A one-dimensional cluster A₂B₂ with contact forces

The real line holds two bosons A of mass 5 and two bosons B of mass 9. H = Σpᵢ²/2mᵢ + Σgᵢⱼδ(xᵢ − xⱼ) over six pairs (ħ = 1), where g(AA) = −1, g(AB) = −1 and g(BB) = −3. Is A₂B₂ stable, and where is the bottom E of its spectrum?

Decimal bounds, including those on the margin of stability, are rounded outwards (lower ones down, upper ones up). Percentages come from the printed bounds.

A pair of reduced mass μ has the cusp exp(−κ|x|), with κ = −μg: κ(AA) = 1 × 5/2 = 5/2, κ(AB) = 1 × 45/14 = 45/14 and κ(BB) = 3 × 9/2 = 27/2. So A₂ is bound at −½ × 5/2 × 1 = −5/4, AB is bound at −½ × 45/14 × 1 = −45/28 and B₂ is bound at −½ × 27/2 × 3 = −81/4.

Hall–Post: the internal kinetic energy is the sum of the pairs' relative ones with weights (mᵢ + mⱼ)/28, and each weight divides that pair's energy. That gives E ≥ −(5/4)/(5/14) − 4 × (45/28)/(1/2) − (81/4)/(9/14) = −335/7 ≥ −47.8572.

Barta: E is at least the least Hψ/ψ of any positive ψ. The product ψ of the six cusps cancels every δ, and decays in each gap at the rate a = Σκ of the pairs spanning it. With vᵢ = −∂ᵢ ln ψ/mᵢ, the four orderings up to reflection have
ordering | a | v | Hψ/ψ = −Σ½mv² | probability, rounded to sum to 1
AABB | 125/14, 90/7, 279/14 | −25/14, −11/14, −11/14, 31/14 | −3125/392 − 605/392 − 1089/392 − 8649/392 = −481/14 | 0.4271
ABAB | 125/14, 157/7, 279/14 | −25/14, −3/2, 1/2, 31/14 | −3125/392 − 81/8 − 5/8 − 8649/392 = −571/14 | 0.2448
ABBA | 125/14, 157/7, 125/14 | −25/14, −3/2, 3/2, 25/14 | −3125/392 − 81/8 − 81/8 − 3125/392 = −3547/98 | 0.2732
BAAB | 279/14, 157/7, 279/14 | −31/14, −1/2, 1/2, 31/14 | −8649/392 − 5/8 − 5/8 − 8649/392 = −4447/98 | 0.0549
The least value, in BAAB, proves E ≥ −4447/98 ≥ −45.3776. The probabilities go as 1/Πa, halved for ABBA and BAAB with no separate mirror image, and averaging with their unrounded values gives E ≤ −37.0373.

The v need not be a gradient. Squaring ∂ᵢ + mᵢvᵢ proves E ≥ −max Σ½mv² whenever the separation speeds of two neighbours, before and after their exchange, add up to at least −2g: 2 for AA, 2 for AB and 6 for BB. The optimum rounds to this, with v reversed and negated in mirror images.
ordering | v | Σ½mv²
AABB | −1.92, −0.92, −0.71, 2.29 | 37.1989
ABAB | −1.84, −1.34, 0.45, 2.11 | 37.0849
ABBA | −1.84, −1.5, 1.5, 1.84 | 37.178
BAAB | −2, −0.5, 0.5, 2 | 37.25
In AABB, for instance, AA has 2 × 1 = 2, AB has 0.21 + 1.79 = 2 with ABAB and BB has 2 × 3 = 6. Hence E ≥ −37.25.

For an upper bound, let the rate in a gap depend freely on the two groups that it separates: a = 9.3 for A–AB₂, 19.9 for B–A₂B, 13.7 for A₂–B₂ and 22.3 for AB–AB.
ordering | probability, rounded to sum to 1 | v | Σ½mv² | contacts Σga
AABB | 0.4140 | −1.86, −0.88, −31/45, 199/90 | 34.72 | −9.3 − 13.7 − 59.7 = −82.7
ABAB | 0.2544 | −1.86, −13/9, 0.48, 199/90 | 40.61 | −9.3 − 22.3 − 19.9 = −51.5
ABBA | 0.2722 | −1.86, −13/9, 13/9, 1.86 | 36.08 | −9.3 − 66.9 − 9.3 = −85.5
BAAB | 0.0594 | −199/90, −0.48, 0.48, 199/90 | 45.15 | −19.9 − 22.3 − 19.9 = −62.1
The unrounded entries give E ≤ −37.0923, and sums of 3, 8 and 24 such functions, with identical particles told apart and then symmetrized, give −37.1073, −37.1216 and −37.1248 (0.95 s).

Against E ≤ −37.1248, relative gaps are 29% for Hall–Post, 22% for Barta and 0.11% for the unrounded v, whose bound is −37.1666 (10 ms). Uncertified, the optimum's multipliers (and the trial state) give probability 0.396 (0.405) to AABB, 0.273 (0.274) to ABBA and 0.264 (0.257) to ABAB, the trial state's three likeliest orderings, while ⟨δ⟩ is 5.18 (5.17) for AA, 6.53 (6.54) for AB and 14.34 (14.32) for BB.

The same bound on the fragments gives thresholds of at least −26.4816 for A + AB₂, −43/2 for A₂ + B₂, at least −5.9518 for B + A₂B and −45/14 for AB + AB. So A₂B₂ is stable, by at least 10.6432, or about 29% of |E|.